Ground-state bootstrap of a chain of quartic oscillators

On the whole of ℝ³, with ħ = 1, H = ½(p_x² + p_y² + p_z²) + V and
  V = 0.5(x² + y² + z²) + 0.5(x⁴ + y⁴ + z⁴) + 2x²y² − yz + 0.1x².
Bound the ground energy E₀ on both sides.

Bounds, including derived ones, are rounded outwards (lower ones down, upper ones up). Widths, growth factors and percentages come from the printed numbers, and keep two significant digits.

Expanded, V = 0.5x⁴ + 2x²y² + 0.5y⁴ + 0.5z⁴ + 0.6x² + 0.5y² − yz + 0.5z². The ground state is invariant under x → −x and (y, z) → (−y, −z). The partial derivatives of V are
  V_x = 2x³ + 4xy² + 1.2x
  V_y = 4x²y + 2y³ + y − z
  V_z = 2z³ − y + z
Stationarity, ⟨[H, O]⟩ = 0, gives
  O = xp_x: ⟨p_x²⟩ = 2⟨x⁴⟩ + 4⟨x²y²⟩ + 1.2⟨x²⟩
  O = yp_y: ⟨p_y²⟩ = 4⟨x²y²⟩ + 2⟨y⁴⟩ + ⟨y²⟩ − ⟨yz⟩
  O = zp_z: ⟨p_z²⟩ = 2⟨z⁴⟩ − ⟨yz⟩ + ⟨z²⟩
  O = yp_z − zp_y: −4⟨x²yz⟩ − 2⟨y³z⟩ + 2⟨yz³⟩ − ⟨y²⟩ + ⟨z²⟩ = 0
So E₀ = ⟨ε⟩, with ε = 1.5x⁴ + 6x²y² + 1.5y⁴ + 1.5z⁴ + 1.2x² + y² − 2yz + z².

Every state has ⟨O†O⟩ ≥ 0, and the ground state also has ⟨O†[H, O]⟩ ≥ 0, as O cannot lower its energy. For O = ∂_x + W, with a polynomial W, these are ⟨P⟩ ≥ 0 and ⟨N⟩ ≥ 0, where
  P = xV_x + W² − W_x, N = ½V_xx − 2WV_x + 0.5|∇W|², and likewise in the other variables.

From below:
  O = ∂_x + 1.6x: P₁ = 2x⁴ + 4x²y² + 3.76x² − 1.6
  O = ∂_y + 1.5y − 0.4z: P₂ = 4x²y² + 2y⁴ + 3.25y² − 2.2yz + 0.16z² − 1.5
  O = ∂_z − 0.4y + 1.3z: P₃ = 2z⁴ + 0.16y² − 2.04yz + 2.69z² − 1.3
  ε − 0.5P₁ − 0.5P₂ − 0.5P₃ = 0.5x⁴ + 2x²y² + 0.5y⁴ + 0.5z⁴ − 0.68x² − 0.705y² + 0.12yz − 0.425z² + 2.2
This equals 1.78 + 1.1x²y² + vᵀGv, where the positive pivots of G's Gaussian elimination show that it is a sum of squares:
  v = (z², yz, y², x², 1), G = [0.5, 0, −0.05, 0, −0.2125; 0, 0.1, 0, 0, 0.06; −0.05, 0, 0.5, 0.45, −0.3525; 0, 0, 0.45, 0.5, −0.34; −0.2125, 0.06, −0.3525, −0.34, 0.42], pivots ≈ 0.50, 0.10, 0.50, 0.091, 0.011
Hence E₀ ≥ 1.78.

From above:
  O = ∂_x + 2.4x: N₄ = −9.6x⁴ − 19.2x²y² − 2.76x² + 2y² + 3.48
  O = ∂_y + 2.4y: N₅ = −19.2x²y² − 9.6y⁴ + 2x² − 1.8y² + 4.8yz + 3.38
  O = ∂_z + 2.1z: N₆ = −8.4z⁴ + 4.2yz − 1.2z² + 2.705
  −ε − 0.21N₄ − 0.22N₅ − 0.25N₆ = 0.516x⁴ + 2.256x²y² + 0.612y⁴ + 0.6z⁴ − 1.0604x² − 1.024y² − 0.106yz − 0.7z² − 2.15065
This equals −2.92 + Σ vᵀGv:
  v = (z², yz, y², x², 1), G = [0.6, 0, −0.05, −0.00285, −0.35; 0, 0.1, 0, 0.049, −0.053; −0.05, 0, 0.612, 0.528, −0.512; −0.00285, 0.049, 0.528, 0.516, −0.5302; −0.35, −0.053, −0.512, −0.5302, 0.76935], pivots ≈ 0.60, 0.10, 0.61, 0.034, 0.017
  v = (xz, xy), G = [0.0057, −0.049; −0.049, 1.2], pivots ≈ 0.0057, 0.78
Hence E₀ ≤ 2.92.

Give weight 1 to x, y and z and weight 2 to each momentum. Both conditions, for all O up to a total weight, and stationarity, for products of two such O, form a semidefinite program in the moments. Its least and greatest ⟨H⟩ bound E₀, and its duals are checked exactly. The width between the bounds is relative to the zero-point energy, E₀ − min V ≈ 2.24.

constraints | free moments | lower | upper | width | seconds
⟨V⟩ with position moments only | 13 | −0.0001 | none | — | 0.03
weight 2, without ⟨O†[H, O]⟩ ≥ 0 | 12 | 1.88 | none | — | 0.04
weight 2 (13 operators) | 12 | 1.88 | 2.84 | 0.43 | 0.05
weight 3 (32 operators) | 32 | 2.2422 | 2.277 | 0.016 | 0.1
weight 4 (71 operators) | 65 | 2.2445758 | 2.24494 | 1.6×10⁻⁴ | 0.6
weight 5 (140 operators) | 129 | 2.24458560 | 2.24458594 | 1.5×10⁻⁷ | 5

Trial states give E₀ ≤ 2.276 (Hartree product) and E₀ ≤ 2.24458563 (24 oscillator states a variable). The bootstrap's upper bound passes the first at weight 4.

With constraints left out at weight 4, each bound's distance from the opposite end of the best interval, [2.24458560, 2.24458563], grows by the factor in brackets:

restriction | lower | upper
momenta appear in no product | 2.2371 (×760) | 2.76 (×1500)
no O above weight 2 mixes variables | 2.2363 (×840) | 2.279 (×97)
⟨O†O⟩ only without momenta | 1.98 (×27000) | 2.310 (×180)
⟨O†[H, O]⟩ ≥ 0 only to weight 3, stationarity kept | 2.2422 (×240) | 2.277 (×91)
no O of weight 4 acts on z | 2.24378 (×82) | 2.255 (×29)

The same constraints bound other means. The further columns are uncertified.

mean of | certified at weight 4 | a loose optimum at weight 2, without ⟨O†[H, O]⟩ ≥ 0 | Hartree product state
x² | [0.26103, 0.26131] | 0.31 | 0.26
y² | [0.27858, 0.27895] | 0.36 | 0.27
z² | [0.31642, 0.31680] | 0.41 | 0.31
x²y² | [0.06568, 0.06593] | 0 within 10⁻⁴ | 0.069
yz | [0.04949, 0.04974] | 0.099 | 0 within 10⁻⁴
x²z² | [0.08227, 0.08263] | 0.13 | 0.079
x⁴ | [0.19522, 0.19557] | 0.21 | 0.19
p_x² | [0.96724, 0.96759] | 0.80 | 0.97

The covariance of x² and y² is in [−0.00722, −0.00678], so they are anticorrelated. O = 0.74y + z − 0.06x²y − 0.01x²z − 0.03y³ has zero mean, ⟨O[H, O]⟩ ≤ 0.7432 and ⟨O²⟩ ≥ 0.5216, so E₁ − E₀ ≤ 1.425 (diagonalization gives 1.417). A Gaussian with variances 0.26, 0.26 and 0.3 gives E₀ ≤ 2.2873, above the best upper bound by 1.9% of the zero-point energy.